Temple's inequality for a linear rotor in an axial field

(a) A linear rotor has H = L² + V with V = −cos θ, in units of its rotational constant. E₀ is its lowest energy with L_z = 2. Enclose E₀ from the mean and variance of H in simple states, with a proved bound on the next level.
(b) As in (a), with V = −2 cos θ.
(c) As in (a), with V = −4 cos θ.

Bounds are rounded outwards (lower ones down, upper ones up), and energy variances are rounded up. Gaps and percentages come from the rounded numbers as printed.

(a) Writing ψ = f(θ) sin²θ e^(2iϕ) turns H into −∇² + V on f, where ∇²f = f″ + 5f′ cot θ, with weight sin⁵θ, and V gains the constant 6. With c = cos θ ∈ [−1, 1] and the constant 6 included, V = 6 − c.

Let E₁ be the next level in this sector. Without V, level n is n(n + 5). Since
  V − 5 = 1 − c ≥ 0
min–max gives E₁ ≥ 6 + 5 = 11.

If E₁ ≥ ρ, then (H − E₀)(H − ρ) ≥ 0, so a state of mean energy η < ρ and variance σ² gives Temple's bounds η − σ²/(ρ − η) ≤ E₀ ≤ η. Take ρ = 11.

For f = 1 + c/6, (H − 6)f = −c²/6. Averaging over the normalized measure, ⟨cⁿ⁺²⟩/⟨cⁿ⟩ = (n + 1)/(n + 7) and odd moments vanish, so ⟨c²⟩ = 1/7 and ⟨c⁴⟩ = 1/21. Then
  ‖f‖² = ⟨c²/36 + c/3 + 1⟩ = 1/252 + 1 = 253/252
  (f, (H − 6)f) = ⟨−c³/36 − c²/6⟩ = −1/42
  ‖(H − 6)f‖² = ⟨c⁴/36⟩ = 1/756
so η = 6 + (−1/42)/(253/252) = 1512/253 and σ² = (1/756)/(253/252) − (6/253)² < 0.000756. Thus E₀ ≥ 1512/253 − 0.000756/(11 − 1512/253) > 5.976134.

So 5.976134 ≤ E₀ ≤ 5.976285, a gap of 0.0022% of the height above the bottom of the well (6.98). Numerically (uncertified) E₀ ≈ 5.9762308. On the same scale the lower bound misses it by 0.0014%, and the upper by 0.00078%. By Eckart's inequality this state has a squared overlap of at least (ρ − η)/(ρ − E₀) ≥ (1271/253)/(11 − 5.976134) ≥ 0.99997 with the true one.

(b) With c = cos θ ∈ [−1, 1] and the constant 6 included, V = 6 − 2c.

Without V, level n is n(n + 5). Since
  V − 4 = 2 − 2c = 2(1 − c) ≥ 0
min–max gives E₁ ≥ 6 + 4 = 10.

Take ρ = 10.

For f = 1 + c/3, (H − 6)f = −2c²/3. Averaging over the normalized measure, ⟨cⁿ⁺²⟩/⟨cⁿ⟩ = (n + 1)/(n + 7) and odd moments vanish, so ⟨c²⟩ = 1/7 and ⟨c⁴⟩ = 1/21. Then
  ‖f‖² = ⟨c²/9 + 2c/3 + 1⟩ = 1/63 + 1 = 64/63
  (f, (H − 6)f) = ⟨−2c³/9 − 2c²/3⟩ = −2/21
  ‖(H − 6)f‖² = ⟨4c⁴/9⟩ = 4/189
so η = 6 + (−2/21)/(64/63) = 189/32 and σ² = (4/189)/(64/63) − (3/32)² = 37/3072. Thus E₀ ≥ 189/32 − (37/3072)/(10 − 189/32) = 2320/393 > 5.90330.

So 5.90330 ≤ E₀ ≤ 5.90625, a gap of 0.037% of the height above the bottom of the well (7.91). Numerically (uncertified) E₀ ≈ 5.905399. On the same scale the lower bound misses it by 0.027%, and the upper by 0.011%. By Eckart's inequality this state has a squared overlap of at least (ρ − η)/(ρ − E₀) ≥ (131/32)/(10 − 5.9033) ≥ 0.99927 with the true one.

(c) With c = cos θ ∈ [−1, 1] and the constant 6 included, V = 6 − 4c.

Without V, level n is n(n + 5). Since
  V − 2 = 4 − 4c = 4(1 − c) ≥ 0
min–max gives E₁ ≥ 6 + 2 = 8.

Take ρ = 8.

For f = 1 + c/2, (H − 6)f = −2c² − c. Averaging over the normalized measure, ⟨cⁿ⁺²⟩/⟨cⁿ⟩ = (n + 1)/(n + 7) and odd moments vanish, so ⟨c²⟩ = 1/7 and ⟨c⁴⟩ = 1/21. Then
  ‖f‖² = ⟨c²/4 + c + 1⟩ = 1/28 + 1 = 29/28
  (f, (H − 6)f) = ⟨−c³ − 5c²/2 − c⟩ = −5/14
  ‖(H − 6)f‖² = ⟨4c⁴ + 4c³ + c²⟩ = 4/21 + 1/7 = 1/3
so η = 6 + (−5/14)/(29/28) = 164/29 and σ² = (1/3)/(29/28) − (10/29)² = 512/2523. Thus E₀ ≥ 164/29 − (512/2523)/(8 − 164/29) = 284/51 > 5.56862.

For f = 1 + 2c/3 + c²/6, (H − 6)f = −2c³/3 − c²/3 − 1/3. With ⟨c⁶⟩ = 5/231 as well,
  ‖f‖² = ⟨c⁴/36 + 2c³/9 + 7c²/9 + 4c/3 + 1⟩ = 1/756 + 1/9 + 1 = 841/756
  (f, (H − 6)f) = ⟨−c⁵/9 − c⁴/2 − 8c³/9 − 7c²/18 − 2c/9 − 1/3⟩ = −1/42 − 1/18 − 1/3 = −26/63
  ‖(H − 6)f‖² = ⟨4c⁶/9 + 4c⁵/9 + c⁴/9 + 4c³/9 + 2c²/9 + 1/9⟩ = 20/2079 + 1/189 + 2/63 + 1/9 = 328/2079
so η = 6 + (−26/63)/(841/756) = 4734/841 and σ² = (328/2079)/(841/756) − (312/841)² < 0.0042. Thus E₀ ≥ 4734/841 − 0.0042/(8 − 4734/841) > 5.62724.

So 5.62724 ≤ E₀ ≤ 5.62902, a gap of 0.018% of the height above the bottom of the well (9.63). Numerically (uncertified) E₀ ≈ 5.628767. On the same scale the lower bounds 5.56862 and 5.62724 miss it by 0.62% and 0.016%, and the upper bounds 5.65518 and 5.62902 by 0.27% and 0.0026%. By Eckart's inequality the last state has a squared overlap of at least (ρ − η)/(ρ − E₀) ≥ (1994/841)/(8 − 5.62724) ≥ 0.99925 with the true one.